Anisotropic two-mode Rabi model with a Stark term: which of two sectors lies lower

A doublet (σz = ±1, σ₊ = σ₋† = |↑⟩⟨↓|) couples to untruncated oscillators a and b. In units of a's quantum,
H = a†a + b†b + σz − 0.25σz a†a + 0.3(abσ₊ + a†b†σ₋) + 0.25(a†b†σ₊ + abσ₋).
E₁ is the lowest energy among the states that H connects to |0,0,↓⟩ (no quanta in a, none in b), and E₂ the same for |1,0,↓⟩. Enclose E₂ − E₁.

Bounds are rounded outwards (lower ones down, upper ones up), and pivots are rounded down. Gaps come from the printed numbers.

First sector. abσ₊ annihilates |0,0,↓⟩, and a†b†σ₊ and a†b†σ₋ alternately generate |0,0,↓⟩, |1,1,↑⟩, |2,2,↓⟩, |3,3,↑⟩, |4,4,↓⟩, …. In this chain d(n) = ⟨n|H|n⟩ and β(n) = ⟨n−1|H|n⟩², counting sites from 0.
|2j,2j,↓⟩: d(2j) = 2j + 2j − 1 + 0.25(2j) = 4.5j − 1, β(2j) = 0.09(2j)².
|2j+1,2j+1,↑⟩: d(2j+1) = (2j+1) + (2j+1) + 1 − 0.25(2j+1) = 3.5j + 2.75, β(2j+1) = 0.0625(2j+1)².
Thus d = −1, 2.75, 3.5, 6.25, 8, 9.75, 12.5, 13.25, … and β = 0, 0.0625, 0.36, 0.5625, 1.44, 1.5625, 3.24, 3.0625, ….

Second sector. abσ₊ annihilates |1,0,↓⟩, and a†b†σ₊ and a†b†σ₋ alternately generate |1,0,↓⟩, |2,1,↑⟩, |3,2,↓⟩, |4,3,↑⟩, |5,4,↓⟩, ….
|2j+1,2j,↓⟩: d(2j) = (2j+1) + 2j − 1 + 0.25(2j+1) = 4.5j + 0.25, β(2j) = 0.09(2j+1)(2j).
|2j+2,2j+1,↑⟩: d(2j+1) = (2j+2) + (2j+1) + 1 − 0.25(2j+2) = 3.5j + 3.5, β(2j+1) = 0.0625(2j+2)(2j+1).
Thus d = 0.25, 3.5, 4.75, 7, 9.25, 10.5, 13.75, 14, … and β = 0, 0.125, 0.54, 0.75, 1.8, 1.875, 3.78, 3.5, ….

In the first sector, ψ = (20, −1) has Σψ² = 401 and Σdψ² = −400 + 2.75 = −397.25, and the links subtract 2(20√0.0625) ≥ 10, so ⟨H⟩ ≤ (−397.25 − 10)/401 ≤ −1.015. For any weight q > 0, a link can lower the energy by at most qψ(n)² + (β/q)ψ(n−1)², by a completed square. So H ≥ diag R, with R(n) = d(n) − q(n) − β(n+1)/q(n+1) and q(0) = 0. In the second sector, q(2j) = 1.25(2j+1) and q(2j+1) = 1.25(2j+2) give, for n ≥ 1,
R(2j) = 4.5j + 0.25 − 1.25(2j+1) − 0.05(2j+1) = 1.9j − 1.05,
R(2j+1) = 3.5j + 3.5 − 1.25(2j+2) − 0.072(2j+2) = 0.856j + 0.856.
Beyond site 3, R(n) ≥ R(5) = 2.568 ≥ x = 0.209, so there the pivots of H − x, eliminated inwards by p(n) = d(n) − x − β(n+1)/p(n+1), are at least q(n). From q(4) = 6.25, rounding down:
p(3): 6.791 − 1.8/6.25 → 6.503
p(2): 4.541 − 0.75/6.503 → 4.425
p(1): 3.291 − 0.54/4.425 → 3.168
p(0): 0.041 − 0.125/3.168 → 0.001
All are positive, so E₂ ≥ 0.209 > −1.015 ≥ E₁.

Conversely, for E₂, ψ = (50, −6, 1) has Σψ² = 2537 and Σdψ² = 625 + 126 + 4.75 = 755.75, and the links subtract 2(300√0.125 + 6√0.54) ≥ 220.9, so ⟨H⟩ ≤ (755.75 − 220.9)/2537 ≤ 0.211. For E₁, q(2j) = 2(2j) and q(2j+1) = 1.25(2j+1) give
R(2j) = 4.5j − 1 − 2(2j) − 0.05(2j+1) = 0.4j − 1.05,
R(2j+1) = 3.5j + 2.75 − 1.25(2j+1) − 0.045(2j+2) = 0.91j + 1.41.
Beyond site 3, R(n) ≥ R(4) = −0.25 ≥ x = −1.018, and from q(4) = 8:
p(3): 7.268 − 1.44/8 → 7.088
p(2): 4.518 − 0.5625/7.088 → 4.438
p(1): 3.768 − 0.36/4.438 → 3.686
p(0): 0.018 − 0.0625/3.686 → 0.001
Hence 1.224 ≤ E₂ − E₁ ≤ 0.211 + 1.018 = 1.229.

With more digits, and the two gaps' sum relative to the splitting of about 1.23:
last site kept | E₁ | E₂ | both gaps/splitting | decided | time
1 | [−1.01700, −1.01659] | [0.2102, 0.2120] | 0.0018 | yes | 6 ms
2 | [−1.016963, −1.016950] | [0.210523, 0.210574] | 5.2e-5 | yes | 8 ms
3 | [−1.01695683, −1.01695665] | [0.2105355, 0.2105372] | 1.5e-6 | yes | 7 ms
So 1.2274921 ≤ E₂ − E₁ ≤ 1.2274941 from the last row, against 1.25 without the coupling. The last row's upper states have ⟨a†a⟩ ≈ 0.00475, ⟨b†b⟩ ≈ 0.00475 and ⟨σz⟩ ≈ −0.991, against ⟨a†a⟩ ≈ 1.01, ⟨b†b⟩ ≈ 0.0130 and ⟨σz⟩ ≈ −0.975 (uncertified).

With the couplings scaled by λ:
λ | E₂ − E₁
0.25 | [1.248, 1.249]
0.5 | [1.244, 1.245]
0.75 | [1.237, 1.238]
1 | [1.227, 1.228]
1.25 | [1.214, 1.215]
1.5 | [1.197, 1.198]
2 | [1.149, 1.150]